10 to 35 fermions held together by a Coulomb-plus-linear potential

N identical fermions move in the three-dimensional continuum at zero total momentum, with H = Σpᵢ²/2m + Σv(rᵢⱼ) over all pairs and v(r) = r − 0.5/r. Units are ħ = m = 1. They have four spin states. Bound the bottom E of the spectrum when these hold 3 + 3 + 2 + 2, 6 + 4 + 3 + 1, 5 + 5 + 5 + 1 or 11 + 11 + 10 + 3 particles.

Bounds are rounded outwards (lower ones down, upper ones up), with each boson energy in the summary rounded up. Gaps come from the printed numbers.

Pairs. At zero total momentum H is the sum over pairs of ap² + v with a = 2/N (Hall–Post), so an even pair is above that operator's lowest even level, and an odd pair above its lowest odd one. Even pairs outnumber odd ones by at most Σ(column − row) over the Young diagram whose columns are the spin populations.
Stars. H is also half the sum, over each choice of a central particle, of the others moving independently around it in ap² + v with a = 1/(N − 1) (Lévy-Leblond). They must fill its levels by Pauli's rule. Let Fₙ be the sum of the lowest n states; labels such as 1p count the levels within a partial wave. A spin state with n particles then contributes [(N − n)Fₙ + nFₙ₋₁]/2.
Upper bounds come from determinants of oscillator orbitals, the lowest being exp(−r²/2s), filled in the order x, y, z, xx, xy, xz, yy, …. With Q quanta, their internal kinetic energy is (Q + (3/2)(N − 1))/2s, and their potential energy is a sum of Talmi integrals Iₖ, the means of v in the densities r²ᵏ exp(−r²/2s). As v is concave in r², any tangent α + λr² lies above it, and that solvable problem bounds E from the same side (envelope theory).

N = 3 + 3 + 2 + 2. At a = 1/5 the even and odd levels are at least 0.514 and 1.497. The diagram gives 5, so at least 20 of the 45 pairs are odd, and E ≥ 25 × 0.514 + 20 × 1.497 ≥ 42.79. At a = 1/9 the lowest states are at or above −0.016 (1s) and 1.027 (1p ×3), so E ≥ 7 F₃ + 11 F₂ + 2 F₁ = 7 × 2.038 + 11 × 1.011 + 2 × (−0.016) ≥ 25.35. The determinant has Q = 6 and ⟨H⟩ = 9.75/s + (87/4)I₀ + (33/2)I₁ + (27/4)I₂. At s = 0.267, I₀, I₁, … ≈ 0.05250, 0.5847, 0.9075, so ⟨H⟩ ≈ 36.52 + 16.92 and E ≤ 53.44. The tangent at r = 1.1 has α ≈ −0.1318 and λ ≈ 0.6424, so E ≤ 45α + 19.5√(20λ) ≤ 63.97.

N = 6 + 4 + 3 + 1. At a = 1/7 the even and odd levels are at least 0.220 and 1.224. The diagram gives −11, so at least 51 of the 91 pairs are odd, and E ≥ 40 × 0.220 + 51 × 1.224 ≥ 71.2. At a = 1/13 the lowest states are at or above −0.404 (1s), 0.743 (1p ×3), 0.956 (2s) and 1.316 (1d ×5), so E ≥ 4 F₆ + 3 F₅ + 5 F₄ + 7.5 F₃ + 1.5 F₂ + 6.5 F₁ = 4 × 4.097 + 3 × 2.781 + 5 × 1.825 + 7.5 × 1.082 + 1.5 × 0.339 + 6.5 × (−0.404) ≥ 39.8. The determinant has Q = 12 and ⟨H⟩ = 15.75/s + (507/16)I₀ + (707/16)I₁ + (89/16)I₂ + (153/16)I₃. At s = 0.216, I₀, I₁, … ≈ −0.1167, 0.4166, 0.7288, 0.9637, so ⟨H⟩ ≈ 72.9 + 28.0 and E ≤ 100.9. The tangent at r = 1.05 has α ≈ −0.1893 and λ ≈ 0.6921, so E ≤ 91α + 31.5√(28λ) ≤ 121.5.

N = 5 + 5 + 5 + 1. At a = 1/8 the even and odd levels are at least 0.097 and 1.119. The diagram gives −12, so at least 66 of the 120 pairs are odd, and E ≥ 54 × 0.097 + 66 × 1.119 ≥ 79.0. At a = 1/15 the lowest states are at or above −0.576 (1s), 0.633 (1p ×3) and 0.828 (2s), so E ≥ 16.5 F₅ + 7.5 F₄ + 7.5 F₁ = 16.5 × 2.151 + 7.5 × 1.323 + 7.5 × (−0.576) ≥ 41.0. The determinant has Q = 15 and ⟨H⟩ = 18.75/s + (2619/64)I₀ + (885/16)I₁ + (369/32)I₂ + (117/16)I₃ + (315/64)I₄. At s = 0.196, I₀, I₁, … ≈ −0.1946, 0.3412, 0.6498, 0.8799, 1.069, so ⟨H⟩ ≈ 95.7 + 30.1 and E ≤ 125.8. The tangent at r = 1.02 has α ≈ −0.2253 and λ ≈ 0.7258, so E ≤ 120α + 37.5√(32λ) ≤ 153.7.

N = 11 + 11 + 10 + 3. At a = 2/35 the even and odd levels are at least −0.7767 and 0.5137. The diagram gives −118, so on average at least 356.5 of the 595 pairs are odd, and E ≥ 238.5 × (−0.7767) + 356.5 × 0.5137 ≥ −2.2. At a = 1/34 the lowest states are at or above −1.9530 (1s), −0.0396 (1p ×3), 0.0658 (2s), 0.5864 (1d ×5) and 0.7349 (2p ×3), so E ≥ 24 F₁₁ + 23.5 F₁₀ + 5 F₉ + 16 F₃ + 1.5 F₂ = 24 × 1.6609 + 23.5 × 0.9260 + 5 × 0.3396 + 16 × (−2.0322) + 1.5 × (−1.9926) ≥ 27.8. The determinant has Q = 53 and ⟨H⟩ = 52/s + ⟨V⟩. At s = 0.112, ⟨H⟩ ≈ 464.3 − 13.6 and E ≤ 450.7. The tangent at r = 0.861 has α ≈ −0.4406 and λ ≈ 0.9724, so E ≤ 595α + 104√(70λ) ≤ 595.9.

Summary. The first bound puts every pair in the even level. The gap is between the best lower bound and the upper one, relative to the trial state's kinetic energy.
N | no Pauli rule | parity | stars | upper bound | gap
3 + 3 + 2 + 2 | 23.13 | 42.79 | 25.35 | 53.44 | 29% (parity)
6 + 4 + 3 + 1 | 20.0 | 71.2 | 39.8 | 100.9 | 41% (parity)
5 + 5 + 5 + 1 | 11.6 | 79.0 | 41.0 | 125.8 | 49% (parity)
11 + 11 + 10 + 3 | −462.2 | −2.2 | 27.8 | 450.7 | 91% (stars)
Subtracting the energy of a Gaussian state of as many bosons proves that antisymmetry costs at least 42.79 − 25.64 = 17.15 for N = 10, 71.2 − 26.7 = 44.5 for N = 14, 79.0 − 21.5 = 57.5 for N = 16 and 27.8 + 362.6 = 390.4 for N = 35.